A wire with four sharp bends

A hard-walled strip of width 1 has mitred corners. Its centre line comes from infinity, turns 150° left at A, runs 2.5, turns 30° right at B, runs 2, turns 90° right at C, runs 2.5, turns 120° left at D, and goes on for ever. Bound the eigenvalues λₙ of −∇² below the continuum's edge π².

Bounds are rounded outwards (lower ones down, upper ones up), and the sector's radius is rounded down. Gaps and binding energies come from the printed numbers.

A 30° sector of radius 3.863 fits into the outer corner at A, out to the inner corner. The first zero of J₆ is below 9.937, so λ₁ ≤ (9.937/3.863)² ≤ 6.618, which is already below the edge.

Let the two leads start 1/4 beyond the first and last inner corners. Cut each lead off. A hard wall at the cut raises the levels. A Robin wall with the coefficient κ = √(t − ε), where t is that lead's threshold, can only lower any level that lies below the energy ε. With ε at the edge, finite elements (Lehmann–Goerisch from below, Ritz from above) bracket the count:

lead kept, in widths | Robin levels ≥ | hard levels ≤ | count | time
0 | 5.647, 7.481, 9.292, 10.13 | 6.017, 8.478, 9.417, 10.56 | 3 | 0.3 s
1/2 | 5.797, 7.782, 9.299, 10.07 | 5.855, 8.023, 9.337, 10.44 | 3 | 0.3 s
3/2 | 5.820, 7.882, 9.308, 10.04 | 5.831, 7.906, 9.318, 10.32 | 3 | 0.3 s

Putting ε at each level gives the lower bounds below, and trial tails that decay at the rate κ give the upper ones. Binding is the edge minus the upper bound.

n | κ | lower | upper | binding/edge | gap/binding
1 | 2.009 | 5.8213 | 5.8281 | 40.9% | 0.17%
2 | 1.404 | 7.8904 | 7.8967 | 20.0% | 0.32%
3 | 0.7454 | 9.3123 | 9.3136 | 5.63% | 0.23%

So exactly three levels lie below the edge. By the same method, a lone bend has its lowest level in [9.8597, 9.8599] at 30°, [9.1690, 9.1702] at 90°, [7.9131, 7.9186] at 120° and [5.8233, 5.8309] at 150°. So by the upper bounds λ₁ binds 1.00 times as strongly as the sharpest bend alone. The table gives the trial probabilities (uncertified).

n | AB | BC | CD | both ends
1 | 49.8% | 0.3% | <0.1% | 49.9%
2 | <0.1% | 1.1% | 50.7% | 48.2%
3 | 2.6% | 54.0% | 38.1% | 5.3%